Cutting an 11-site piece of the triangular lattice into fragments: lower bounds in the extended Hubbard model

The sites, with one orbital each, lie on a triangular grid:

 1   2   3   4
   5   6   7   8   9
        10      11

The 18 nearest-neighbour bonds are 1–2–3–4, 5–6–7–8–9, 1–5, 2–5, 2–6, 3–6, 3–7, 4–7, 4–8, 6–10, 7–10, 8–11 and 9–11. The Hamiltonian is H = −t Σ hᵢⱼ + U Σ nᵢ↑nᵢ↓ + V Σ (nᵢ − 1)(nⱼ − 1), where hᵢⱼ = Σσ (c†ᵢσ cⱼσ + h.c.) hops along a bond. Here t = 1, U = 3 and V = 1.5 on the bonds, so energies are in units of t.

We bound E₀, the lowest energy of this finite lattice model with nine electrons, using interacting pieces of at most six sites.

Bounds are rounded outwards (lower ones down, upper ones up, after a tiny safety margin that can shift even round values). Gaps and percentages come from the printed numbers.

From above, the best determinant found gives −13.879 and a Lanczos vector of spin 1/2 over 152,460 determinants gives E₀ ≤ −14.461, with a hopping energy of −16.2. For a lower bound, put xᵢ = nᵢ − 1 and qᵢ = xᵢ²/2. Since Σxᵢ = −2, the on-site terms equal 3Σqᵢ − 3, and any multiple μ(Σxᵢ + 2) can be subtracted. If H is cut into pieces, E₀ is at least the sum of their lowest eigenvalues, each taken over all electron numbers N and spins S (Anderson's bound).

Start with the bonds. Each term is shared equally among those of the 18 pieces that contain it. Here μ = −4.8, which leaves a constant of 6.6. Like pieces share a row.

piece | how many | N, S | energy ≥
−h₁₂ + 1.5q₁ + 0.75q₂ + 2.4x₁ + 1.2x₂ + 1.5x₁x₂ | 3 | 2, 0 | −2.580
−h₁₅ + 1.5q₁ + q₅ + 2.4x₁ + 1.6x₅ + 1.5x₁x₅ | 1 | 1, 1/2 | −2.413
−h₂₃ + 0.75(q₂ + q₃) + 1.2(x₂ + x₃) + 1.5x₂x₃ | 1 | 2, 0 | −2.410
−h₂₅ + 0.75q₂ + q₅ + 1.2x₂ + 1.6x₅ + 1.5x₂x₅ | 3 | 2, 0 | −2.390
−h₂₆ + 0.75q₂ + 0.6q₆ + 1.2x₂ + 0.96x₆ + 1.5x₂x₆ | 4 | 2, 0 | −2.476
−h₄₇ + q₄ + 0.6q₇ + 1.6x₄ + 0.96x₇ + 1.5x₄x₇ | 2 | 2, 0 | −2.516
−h₆₇ + 0.6(q₆ + q₇) + 0.96(x₆ + x₇) + 1.5x₆x₇ | 1 | 2, 0 | −2.501
−h₆,₁₀ + 0.6q₆ + 1.5q₁₀ + 0.96x₆ + 2.4x₁₀ + 1.5x₆x₁₀ | 2 | 2, 0 | −2.780
−h₉,₁₁ + 1.5(q₉ + q₁₁) + 2.4(x₉ + x₁₁) + 1.5x₉x₁₁ | 1 | 1, 1/2 | −2.651

So E₀ ≥ 6.6 − 3×2.580 − 2.413 − 2.410 − 3×2.390 − 4×2.476 − 2×2.516 − 2.501 − 2×2.780 − 2.651 = −38.781. The pieces' ground states disagree: ⟨q₅⟩ is 0.184 in {1, 5} but 0.320 in {5, 6} (the symmetry-averaged trial state has 0.245). Moving a little of a term to the piece where it contributes the higher energy raises the sum.

The next table tunes the shares, then adds a free-electron piece that spans the whole graph (its minimum is −Σ|one-electron levels|), and then lets overlapping pieces trade terms Sᵢ·Sⱼ, xᵢxⱼ and longer hops that cancel in the sum. Each entry has its own tuned μ. A piece that lies inside a larger one is dropped.

pieces | how many | sites in each | equal | tuned | free piece | trades | gap/hopping energy | seconds
bonds | 18 | 2 | −38.77 | −36.85 | −24.98 | −24.98 | 65% | 1.2
stars (a site and its neighbours) | 5 | 5–6 | −17.51 | −15.56 | −15.46 | −15.12 | 4.1% | 11
connected triples | 32 | 3 | −27.25 | −21.53 | −17.22 | −17.08 | 16% | 6.9
triangles | 8 | 3 | −22.69 | −21.81 | −17.25 | −17.22 | 17% | 0.9
connected sets of four | 55 | 4 | −25.63 | −17.38 | −16.48 | −16.19 | 11% | 87
fused triangles (joined in pairs where they share a bond) | 7 | 3–4 | −19.76 | −17.86 | −16.55 | −16.40 | 12% | 2.1

For the stars, the three steps remove 64%, 3% and 11% of the equal shares' gap.

Here is a whole certificate on the stars, with the shares from the column “free piece” rounded. Here μ = −1.32, which leaves a constant of −0.36. A piece's slack is its mean in the trial state less its bound.

piece | copies | N, S | energy ≥ | slack
−0.71h₁₂ − 0.8h₁₅ − 0.45(h₂₃ + h₂₆) − 0.68h₂₅ − 0.12h₃₆ − 0.56h₅₆ + 3q₁ + 2.56q₂ + 0.29q₃ + 2.68q₅ + 0.38q₆ + 1.35x₁ + 1.04x₂ + 0.35x₃ + 1.26x₅ + 0.29x₆ + 1.5(x₁x₂ + x₁x₅) + 0.91x₂x₃ + 1.44x₂x₅ + 0.67x₂x₆ + 0.07x₃x₆ + 0.88x₅x₆ | 1 | 4, 0 | −3.067 | 0.166
−0.05h₂₃ − 0.01h₂₆ − 0.07h₃₄ − 0.03(h₃₆ + h₄₇ + h₆₇) − 0.04h₃₇ + 0.08q₂ + 0.53q₃ + 0.14q₄ + 0.05q₆ + 0.04q₇ + 0.04x₂ + 0.13x₃ + 0.06x₄ + 0.02(x₆ + x₇) + 0.14(x₂x₃ + x₃x₆) + 0.05x₂x₆ + 0.17x₃x₄ + 0.12x₃x₇ + 0.04x₄x₇ + 0.01x₆x₇ | 1 | 4, 0 | −0.180 | 0.055
−0.09h₂₃ − 0.06h₂₅ − 0.23h₂₆ − 0.22h₃₆ − 0.17h₃₇ − 0.18h₅₆ − 0.31h₆₇ − 0.55h₆,₁₀ − 0.19h₇,₁₀ + 0.36q₂ + 0.63q₃ + 0.32q₅ + 1.98q₆ + 0.15q₇ + 1.44q₁₀ + 0.22x₂ + 0.21x₃ + 0.16x₅ + 0.65x₆ + 0.07x₇ + 0.44x₁₀ + 0.45x₂x₃ + 0.06x₂x₅ + 0.78(x₂x₆ + x₆x₁₀) + 0.95x₃x₆ + 0.11x₃x₇ + 0.62x₅x₆ + 0.46x₆x₇ + 0.32x₇x₁₀ | 1 | 6, 0 | −1.480 | 0.197
−0.42h₃₄ − 0.3h₃₆ − 0.38h₃₇ − 0.65h₄₇ − 0.21h₄₈ − 0.34h₆₇ − 0.17h₆,₁₀ − 0.31h₇₈ − 0.52h₇,₁₀ + 1.55q₃ + 2.55q₄ + 0.59q₆ + 2.63q₇ + 0.34q₈ + 1.56q₁₀ + 0.64x₃ + 0.94x₄ + 0.42x₆ + 1.14x₇ + 0.34x₈ + 0.75x₁₀ + 1.33x₃x₄ + 0.34x₃x₆ + 1.27x₃x₇ + 1.24x₄x₇ + 0.58x₄x₈ + 1.03x₆x₇ + 0.72x₆x₁₀ + 0.81x₇x₈ + 1.18x₇x₁₀ | 1 | 5, 1/2 | −2.446 | 0.307
0.06h₄₇ − 0.34h₄₈ − 0.29h₇₈ − 0.66(h₈₉ + h₈,₁₁) − 0.86h₉,₁₁ + 0.31q₄ + 0.18q₇ + 2.66q₈ + 3(q₉ + q₁₁) + 0.25x₄ + 0.18x₇ + 1.09x₈ + 1.46(x₉ + x₁₁) + 0.22x₄x₇ + 0.92x₄x₈ + 0.69x₇x₈ + 1.5(x₈x₉ + x₈x₁₁ + x₉x₁₁) | 1 | 5, 1/2 | −2.694 | 0.112
−0.29(h₁₂ + h₇,₁₀) − 0.2h₁₅ − 0.41(h₂₃ + h₃₇) − 0.26(h₂₅ + h₅₆) − 0.31h₂₆ − 0.51h₃₄ − 0.33h₃₆ − 0.38h₄₇ − 0.45h₄₈ − 0.32h₆₇ − 0.28h₆,₁₀ − 0.4h₇₈ − 0.34(h₈₉ + h₈,₁₁) − 0.14h₉,₁₁ − 0.03x₁ + 0.02x₂ − 0.01x₃ + 0.07x₄ − 0.1x₅ − 0.06x₆ − 0.09x₇ − 0.11x₈ − 0.14(x₉ + x₁₁) + 0.13x₁₀ | 1 | free | −5.257 | 0.186

So E₀ ≥ −0.36 − 3.067 − 0.180 − 1.480 − 2.446 − 2.694 − 5.257 = −15.484. The slacks add up to 1.023, which is this certificate's gap, and 30% of that lies in the piece on {3, 4, 6, 7, 8, 10}. The best entry in the table of all the cuts gives −15.12 ≤ E₀ ≤ −14.461.